Exactly solvable pieces for the spin-5/2 Heisenberg model on the rhombohedral lattice, J = (1, 1/2)

Spins 5/2 sit on the infinite rhombohedral lattice (triangular layers in ABC stacking). Its 3D cell has one site (A), and A(1,−1,0) is A shifted by (1,−1,0) cells. Each cell's six bonds form two symmetry classes:
class 1, J₁ = 1: A–A(1,−1,0), A–A(1,0,1), A–A(0,1,1) (in a layer, making sheets)
class 2, J₂ = 1/2: A–A(1,0,0), A–A(0,1,0), A–A(0,0,1) (between layers, making a connected net)
H = Σ J Sᵢ·Sⱼ counts each bond once, with ħ = 1. Bound the ground-state energy per site, e.

Decimal bounds are rounded outwards (lower ones down, upper ones up). Gaps and percentages come from the printed numbers.

Let cₖ be the mean of ⟨S·S⟩ over class k. The classes have 3 and 3 bonds per site, so e = 3c₁ + (3/2)c₂. An operator inequality on a small piece, averaged over its symmetry copies, constrains c₁ and c₂ in any state. Minimizing e under such constraints gives a lower bound. A piece's sites are numbered as listed, and a sum of spins shares its letter with its quantum number.

Single bonds allow −35/4 ≤ c₁, c₂ ≤ 25/4, so e ≥ −315/8, with the optimum c = (−35/4, −35/4).

Stars.
(a) On the six-arm star {A, A(1,−1,0), A(−1,1,0), A(1,0,1), A(−1,0,−1), A(0,1,1), A(0,−1,−1)}, K = S₂+…+S₇ and T = S₁+K give S₁·K = (1/2)T(T+1) − (1/2)K(K+1) − 35/8, with minimum −40 at (K, T) = (15, 25/2) (next −75/2 at (14, 23/2), then −35 at (13, 21/2)). Its six bonds of class 1 give 6c₁ ≥ −40, which the last optimum's −105/2 violates.
(b) On the twelve-arm star {A, A(1,0,0), A(−1,0,0), A(0,1,0), A(0,−1,0), A(0,0,1), A(0,0,−1), A(1,−1,0), A(−1,1,0), A(1,0,1), A(−1,0,−1), A(0,1,1), A(0,−1,−1)}, K = S₂+…+S₁₃ and T = S₁+K give S₁·K = (1/2)T(T+1) − (1/2)K(K+1) − 35/8, with minimum −155/2 at (K, T) = (30, 55/2) (next −75 at (29, 53/2), then −145/2 at (28, 51/2)). Its six class-1 and six class-2 bonds give 6c₁ + 6c₂ ≥ −155/2, which the last optimum's −105 violates.
By (a) and (b), e = (1/4)(6c₁) + (1/4)(6c₁ + 6c₂) ≥ −10 − 155/8 = −235/8, now at c = (−20/3, −25/4).

Simplices.
(c) On the triangle {A, A(1,−1,0), A(0,−1,−1)}, T = S₁+S₂+S₃ gives S₁·S₂ + S₁·S₃ + S₂·S₃ = (1/2)T(T+1) − 105/8, with minimum −51/4 at T = 1/2 (next −45/4 at 3/2, then −35/4 at 5/2). Its three bonds of class 1 give 3c₁ ≥ −51/4, which the last optimum's −20 violates.
(d) On the tetrahedron {A, A(1,0,0), A(0,1,0), A(0,0,−1)}, T = S₁+S₂+S₃+S₄ gives S₁·S₂ + S₁·S₃ + S₁·S₄ + S₂·S₃ + S₂·S₄ + S₃·S₄ = (1/2)T(T+1) − 35/2, with minimum −35/2 at T = 0 (next −33/2 at 1, then −29/2 at 2). Its bonds 2–3, 2–4, 3–4 (class 1) and 1–2, 1–3, 1–4 (class 2) give 3c₁ + 3c₂ ≥ −35/2, which the last optimum's −155/4 violates.
By (c) and (d), e = (1/2)(3c₁) + (1/2)(3c₁ + 3c₂) ≥ −51/8 − 35/4 = −121/8, now at c = (−17/4, −19/12).

Complete multipartite pieces gain nothing, as c = (−17/4, −19/12) still satisfies all 5 inequalities kept for these pieces, which aren't listed here.

Pieces with weighted inner bonds.
(e) On the 7-site piece {A, A(1,0,0), A(0,1,0), A(0,0,−1), A(−1,0,0), A(0,−1,0), A(0,0,1)}, K = S₂+S₃+S₄, L = S₅+S₆+S₇, M = K+L and T = S₁+M give S₁·M + 2(S₅·S₆ + S₅·S₇ + S₆·S₇) + 2(S₂·S₃ + S₂·S₄ + S₃·S₄) = (1/2)T(T+1) − (1/2)M(M+1) + L(L+1) + K(K+1) − 455/8, with minimum −55 at (K, L, M, T) = (1/2, 3/2, 2, 1/2) and (3/2, 3/2, 3, 1/2) (next −109/2 at (1/2, 1/2, 1, 3/2)), up to swapping like groups of sites. Its six class-1 and six class-2 bonds, counted with their weights, give 12c₁ + 6c₂ ≥ −55, which the last optimum's −121/2 violates.
By (e), e = (1/4)(12c₁ + 6c₂) ≥ −55/4, now at c = (−15/4, −5/3).

Trial states give upper bounds.
Point the spins in a plane, and turn them by 45°, 165° and 105° per cell along the three axes. Then c₁ = (25/12)cos 90° + (25/12)cos 120° + (25/12)cos 150° and c₂ = (25/12)cos 45° + (25/12)cos 105° + (25/12)cos 165°, so e ≤ −10.1552.
Put A up, reversing with each step along the second or third axis. Then 2 of 3 and 2 of 3 bonds are antiparallel, so c = (−25/12, −25/12) and e ≤ −75/8 = −9.375.
On each antiparallel bond of class 1, with i up and j down, now apply exp(−2iθ SˣᵢSʸⱼ), and write s = sin θ, u = cos θ. These gates commute, and a partner of spin S shortens a site's mean spin by u^(2S). Summing 2S over a site's partners gives m = 20. With g = uᵐ⁻¹, a gated bond's ⟨S·S⟩ is multiplied by gᵢgⱼ + s(gᵢ + gⱼ), and any other's by u^(2S) for each partner that its ends don't share:
  c₁ = (25/12)u²⁰ − (25/6)u³⁸ − (25/3)su¹⁹
  c₂ = −(25/12)u⁴⁰
At s = 0.05, c ≈ (−2.34818, −1.98160) and e ≤ −10.0169.

Each row keeps the pieces above it, except in the last column. Gaps run from the exact fractions above to the −10.1552 of the coplanar state, relative to its magnitude.
pieces added | inequalities kept for these pieces (the strongest for each left side) | e ≥ | gap | e ≥ from these and single bonds
single bonds | 4 | −39.3750 | 288% | −39.3750
stars | 7 | −29.3750 | 189% | −29.3750
simplices | 3 | −15.1250 | 49% | −15.1250
complete multipartite pieces | 5 | −15.1250 | 49% | −24.0000
pieces with weighted inner bonds | 444 | −13.7500 | 35% | −13.7500
The last column also rests on:
  4c₁ ≥ −30, from equal weights on the square {A, A(1,−1,0), A(1,0,1), A(0,−1,−1)} (opposite corners first)
  4c₁ + 4c₂ ≥ −34, from equal weights on the square pyramid {A(1,0,0), A, A(1,1,1), A(0,1,0), A(1,0,1)}
  for complete multipartite pieces, e = (3/8)(4c₁) + (3/8)(4c₁ + 4c₂) ≥ −45/4 − 51/4 = −24
Of the inequalities kept in all rows together, 452 aren't printed above, as no bound in the table needs them.

So −13.7500 ≤ e ≤ −10.1552. With e ≤ −10.1552, single bonds and the lettered inequalities force −4.250 ≤ c₁ ≤ −0.936; −4.897 ≤ c₂ ≤ 1.730.

Varying J₂ alone also uses:
  6c₁ + 6c₂ ≥ −65/2, from weights 1 (1–2, 1–3, 1–4, 1–5, 1–6, 1–7, 2–3, 2–4, 3–4, 5–6, 5–7, 6–7) on the 7-site piece {A, A(1,0,0), A(0,1,0), A(0,0,−1), A(−1,0,0), A(0,−1,0), A(0,0,1)}
  51c₁ ≥ −765/4, from weights 6 (1–2, 1–3, 1–4, 1–5, 1–6, 1–7) and 5 (2–3, 4–5, 6–7) on the three-triangle windmill {A, A(1,−1,0), A(1,0,1), A(−1,1,0), A(0,1,1), A(−1,0,−1), A(0,−1,−1)}
  30c₁ + 42c₂ ≥ −385/2, from weights 7 (1–2, 1–3, 1–4, 1–5, 1–6, 1–7) and 5 (2–3, 2–4, 3–4, 5–6, 5–7, 6–7) on the 7-site piece {A, A(1,0,0), A(0,1,0), A(0,0,−1), A(−1,0,0), A(0,−1,0), A(0,0,1)}
  30c₁ + 54c₂ ≥ −465/2, from weights 9 (1–2, 1–3, 1–4, 1–5, 1–6, 1–7) and 5 (2–3, 2–4, 3–4, 5–6, 5–7, 6–7) on the 7-site piece {A, A(1,0,0), A(0,1,0), A(0,0,−1), A(−1,0,0), A(0,−1,0), A(0,0,1)}
  30c₁ + 66c₂ ≥ −565/2, from weights 11 (1–2, 1–3, 1–4, 1–5, 1–6, 1–7) and 5 (2–3, 2–4, 3–4, 5–6, 5–7, 6–7) on the 7-site piece {A, A(1,0,0), A(0,1,0), A(0,0,−1), A(−1,0,0), A(0,−1,0), A(0,0,1)}
The bound is then a broken line:
J₂ | optimal c | e ≥
0 to 1 | (−15/4, −5/3) | −45/4 − 5J₂
1 to 7/5 | (−35/12, −5/2) | −35/4 − (15/2)J₂
7/5 to 9/5 | (−7/4, −10/3) | −21/4 − 10J₂
9/5 to 2 | (−1/4, −25/6) | −3/4 − (25/2)J₂